Lattice gas on the trillium lattice, with a hard core, V₅, V₆ and V₆′

The infinite trillium lattice has sites (2,1,−1), (0,0,0), (−1,2,1), (1,−1,2), repeated with periods (4,0,0), (0,4,0) and (0,0,4), with metric R² = x² + y² + z². Each site has an occupation n = 0 or 1, and H = Σ V nᵢnⱼ, counting each pair once, with couplings labelled by symmetry class. No two particles may form a pair of class 1, 2, 3 or 4.

class | R² | example | pairs per site
1 | 6 | (2,1,−1) to (0,0,0) | 3
2 | 14 | (0,0,0) to (3,2,1) | 6
3 | 16 | (0,0,0) to (4,0,0) | 3
4 | 22 | (0,0,0) to (−3,3,2) | 3
5 | 30 | (0,0,0) to (−5,2,1) | 6
6 | 32 | (4,0,0) to (0,4,0) | 3
6′ | 32 | (0,0,0) to (4,4,0) | 3

Bound the least energy per site E₀ at each density θ from 0 to close packing, for (V₅, V₆, V₆′) = (20, 17, −20) and (20, −13, 13).

With spatial averages θ = ⟨n⟩ and P = ⟨nᵢnⱼ⟩, the energy per site is E = 6V₅P₅ + 3V₆P₆ + 3V₆′P₆′. An inequality that holds in every state of a small cluster can be averaged over all the cluster's symmetry images. That makes it a linear constraint on these moments in any configuration, periodic or not. Below, a, b, c, … are the values on a cluster's sites, in order, and brackets give the classes of their pairs. Coexisting domains of two structures attain the chord between their points (θ, E). Kanamori's method proves a chord to be E₀ by writing E minus the chord as a sum of nonnegative terms.

For (20, 17, −20), E = 120P₅ + 51P₆ − 60P₆′. A search of periodic cells suggests these structures, with moments (θ, P₅, P₆, P₆′):
I: the empty lattice; (0, 0, 0, 0); E = 0
II: particles only where 2x − y + z ≡ 0 mod 12 (12-site cell, space group C2); (1/12, 0, 1/36, 1/18); E = −23/12
III: particles only where x + y + z ≡ 0 mod 8 (8-site cell, space group R32); (1/8, 0, 1/8, 1/8); E = −9/8

On the equilateral triangle a (−4,0,0), b (0,4,0), c (0,0,4) [bc in class 6; ab, ac in 6′], the integer N = b+c−a has ⟨N⟩ = θ and ⟨N²⟩ = 3θ + 2P₆ − 4P₆′, so N(N−1) ≥ 0 gives L₁ = θ + P₆ − 2P₆′ ≥ 0.
On the regular tetrahedron a (0,0,0), b (4,4,0), c (4,0,4), d (0,4,4) [bc, bd, cd in 6; ab, ac, ad in 6′], N = b+c+d−a has ⟨N⟩ = 2θ and ⟨N²⟩ = 4θ + 6P₆ − 6P₆′, so N(N−1) ≥ 0 gives L₂ = θ + 3P₆ − 3P₆′ ≥ 0.
Chord I–II is exact, as E + 23θ = 9L₁ + 14L₂ + 120P₅ ≥ 0.
On a (1,−1,−2), b (1,3,−2), c (−2,1,−1), d (2,1,−1), e (0,0,0), f (4,0,0), g (0,4,0), k (4,4,0), l (−1,−2,1), m (3,−2,1), o (−1,2,1), p (3,2,1), r (1,−1,2), s (1,3,2), t (5,3,2), u (−2,1,3), v (2,1,3), w (2,5,3), β (0,0,4), γ (4,0,4), ζ (0,4,4), η (4,4,4), κ (3,2,5), add these lines, whose means follow the arrows:
  2η − (a + b + c + e + f + g + l + m + p + s + u + v + β) → −11θ
  ag + av + bv + bw + cp + cβ + dβ + fl + fo + gr + ls + ms + mt + pu + uκ → 15P₅
  as + bt + cv + fg + fβ + gβ + lp + mκ + uw → 9P₆
  −(dw + fη + gη + oκ + rt + βη) → −6P₆′
  au + bl + bm + bu + cm + mu − (dζ + dη + kr + oγ + oη + rη) → 0, in a further class 7, with R² = 38
  aβ + cf + gl − (dκ + ot + rw) → 0, in a further class 7′, with R² = 38
  bβ + fu + gm − (bη + mη + uη) → 0, in a further class 8, with R² = 46
Over 301 allowed states the least sum is −1, so L₃ = 1 − 11θ + 15P₅ + 9P₆ − 6P₆′ ≥ 0.
Chord II–III is exact, as E − (19θ − 7/2) = (39/2)L₁ + (7/2)L₃ + (135/2)P₅ ≥ 0.
On a (2,1,−1), b (4,−4,0), c (0,0,0), d (−1,−2,1) [ac, ad, cd excluded; ab, bd in 5; bc in 6], N = a−b+c+d has ⟨N⟩ = 2θ and ⟨N²⟩ = 4θ − 4P₅ − 2P₆, so N(N−1) ≥ 0 gives L₄ = θ − 2P₅ − P₆ ≥ 0.
On a (2,1,−1), b (0,0,0), c (4,0,0), d (0,4,0), e (−1,2,1), f (3,2,1), g (1,−1,2), k (1,3,2), l (2,1,3) [ab, ac, ad, ae, af, ag, ak, al, bc, bd, be, bf, bg, bk, bl, cf, cg, ck, cl, de, df, dk, dl, ef, eg, ek, el, fg, fk, fl, gk, gl, kl excluded; ce, dg in 5; cd in 6], N = a+b+c+d+e+f+g+k+l has ⟨N⟩ = 9θ and ⟨N²⟩ = 9θ + 4P₅ + 2P₆, so (N−1)(N−2) ≥ 0 gives L₅ = 1 − 9θ + 2P₅ + P₆ ≥ 0.
Also 1/8 − θ = (1/8)L₄ + (1/8)L₅, so III is close-packed.

So at chemical potential μ the ground state has θ = 1/12 for −23 < μ < 19. A linear program at fixed θ also bounds E₀, starting from the range that the one-site moment leaves each term alone (Fréchet's inequalities). The table gives its bound at the θ of II and III as larger clusters are admitted, and the worst gap there, relative to |E| = 23/12 of II.

θ | 1/12 | 1/8 | gap
each term alone (Fréchet) | −5 | −15/2 | 333%
plus L on ≤ 3 sites | −5/2 | −15/4 | 137%
plus L on ≤ 4 sites | −23/12 | −23/8 | 91%
plus L on ≤ 9 sites | −23/12 | −9/8 | 0
plus L on ≤ 23 sites | −23/12 | −9/8 | 0

For (20, −13, 13), E = 120P₅ − 39P₆ + 39P₆′. The candidates are:
I: θ = 0, E = 0
IV: particles only where x + y − z ≡ 2 mod 12 (12-site cell, space group P321); (1/12, 0, 1/12, 0); E = −13/4
III: θ = 1/8, E = 0

Chord I–IV is exact, as E + 39θ = 39L₄ + 198P₅ + 39P₆′ ≥ 0.
On a (1,−1,−2), b (1,3,−2), c (−2,1,−1), d (2,1,−1), e (2,5,−1), f (0,0,0), g (4,0,0), k (0,4,0), l (4,4,0), m (−1,−2,1), o (3,−2,1), p (−1,2,1), r (3,2,1), s (1,−1,2), t (5,−1,2), u (1,3,2), v (5,3,2), w (−2,1,3), β (2,1,3), γ (2,5,3), ζ (0,0,4), η (4,0,4), κ (0,4,4), ξ (4,4,4), π (−1,2,5), ρ (3,2,5), add:
  2(a + c + m) − (b + l + o + v + w + γ + η + κ + ρ) − 2(g + k + ζ) − 3(d + f + p + r + s + u + β) → −30θ
  2(dζ + gp + ks) + bβ + bγ + dη + eξ + gρ + kv + lp + ou + ov + rw + sκ + tξ + wρ + γζ + ξπ − (ak + cζ + gm) → 18P₅
  gk + gζ + kζ − (bv + oρ + wγ) − 2(au + cβ + mr) → −6P₆
  2(bs + dw + op) + dγ + fl + fη + fκ + pρ + sv → 12P₆′
  bo + bw + dκ + fv + fγ + fρ + ls + ow + pη − (al + cκ + mη) − 2(aw + bm + co) → 0, in class 7
  2(bκ + lo + wη) + dρ + pv + sγ − (aζ + cg + km) − 2(ae + cπ + mt) → 0, in class 7′
  2(bζ + gw + ko) − (aη + bξ + cl + mκ + oξ + wξ) → 0, in class 8
Over 626 allowed states the least sum is −3, so L₆ = 1 − 10θ + 6P₅ − 2P₆ + 4P₆′ ≥ 0.
Chord IV–III is exact, as E − (78θ − 39/4) = (39/2)L₄ + (39/4)L₆ + (201/2)P₅ ≥ 0.
So θ = 1/12 for −39 < μ < 78.

The searches whose results were kept took 0.5 s, with candidate clusters and inequalities already listed.